Levels of a sum of two powers, bounded by its classical partition function

In the continuum in three dimensions, H = −∇² + V(r) (ħ = 1, mass ½), with V(r) = r² + 0.2√r. Bound the lowest level E for ℓ = 0, 1, 2, 6, 8, 9 and 10, from integrals of the Boltzmann factor e^(−tV). Errors, in brackets, are relative to the kinetic energy.

Bounds are rounded outwards (lower ones down, upper ones up). Errors come from the printed numbers.

Dividing out r^ℓ makes each of these levels a ground state in D = 3 + 2ℓ dimensions. There the classical partition function is Z = cJ/t^(D/2), with J = ∫r^(D−1) e^(−tV) dr and c = 2^(1−D)/Γ(D/2). Golden–Thompson gives e^(−tE) ≤ Z for every t (Symanzik's bound). One can instead bound the kinetic energy by the density's entropy (log-Sobolev), and then use Gibbs' variational principle. That raises the bound to E ≥ (D ln(e/2) − ln Z)/t, which is exact for an oscillator. For comparison, Hardy's inequality gives E ≥ min[V + 0.25(D − 2)²/r²]. From above, ψ = e^(−tV/2) has the energy ⟨V⟩ + 0.25t²⟨V′²⟩, where V′ = 0.1/√r + 2r. Integrals are enclosed in interval arithmetic, and errors are measured from the middle of a validated node count's interval.

For ℓ = 0, D = 3, c = 1/(2√π) and 3.206931 < E < 3.206932, with a kinetic energy near 1.53.
- Hardy's inequality gives the minimum of V + 0.25/r², at r ≈ 0.69, so E ≥ 1.16 (134%).
- Symanzik, at t = 1.3: J ≈ 0.2326 and ln Z ≈ −3.117, so E ≥ 2.39 (53%).
- Log-Sobolev, at t = 0.983: J ≈ 0.3708576, so tE is at least about 0.920558 + 2.231730, and E ≥ 3.20680 (0.0086%).
- The trial state, at t = 0.98: ⟨V⟩ ≈ 1.685382 and ⟨V′²⟩ ≈ 6.3402731, so E ≤ 3.20769 (0.050%).

The log-Sobolev bound in the other sectors:
ℓ | c | t | J | ln Z | lower
1 | 1/(12√π) | 0.988 | 0.53940946 | −3.6443705 | 5.241532 (0.0025%)
2 | 1/(120√π) | 0.99 | 1.3224670 | −5.0451816 | 7.265809 (0.0011%)
6 | 1/(17297280√π) | 0.9946 | 704.00755 | −10.6410259 | 15.326581 (0.00018%)
8 | 1/(17643225600√π) | 0.9954 | 44088.1582 | −13.42823535 | 19.3474371 (0.000094%)
9 | 1/(670442572800√π) | 0.9958 | 415146.270 | −14.82298977 | 21.3565966 (0.000074%)
10 | 1/(28158588057600√π) | 0.996 | 4330182.48 | −16.21402596 | 23.3651012 (0.000059%)

The other two lower bounds, the trial state's upper bound, and the true level with its uncertified kinetic energy:
ℓ | Hardy | Symanzik | trial state | E between | ⟨T⟩
1 | 3.22 (80%) | 3.90 (53%) | 5.24189 (0.012%) | 5.2415960 and 5.2415961 | 2.53
2 | 5.25 (57%) | 5.39 (53%) | 7.26601 (0.0045%) | 7.2658495 and 7.2658496 | 3.53
6 | 13.31 (27%) | 11.33 (53%) | 15.326639 (0.00059%) | 15.3265944 and 15.3265945 | 7.54
8 | 17.34 (21%) | 14.29 (53%) | 19.347476 (0.00031%) | 19.34744606 and 19.34744607 | 9.54
9 | 19.3 (20%) | 15.7 (54%) | 21.356630 (0.00024%) | 21.3566043 and 21.3566044 | 10.5
10 | 21.3 (18%) | 17.2 (54%) | 23.365130 (0.00019%) | 23.3651079 and 23.3651080 | 11.5

Hardy beats Symanzik for ℓ = 6, 8, 9 and 10, but never beats log-Sobolev here.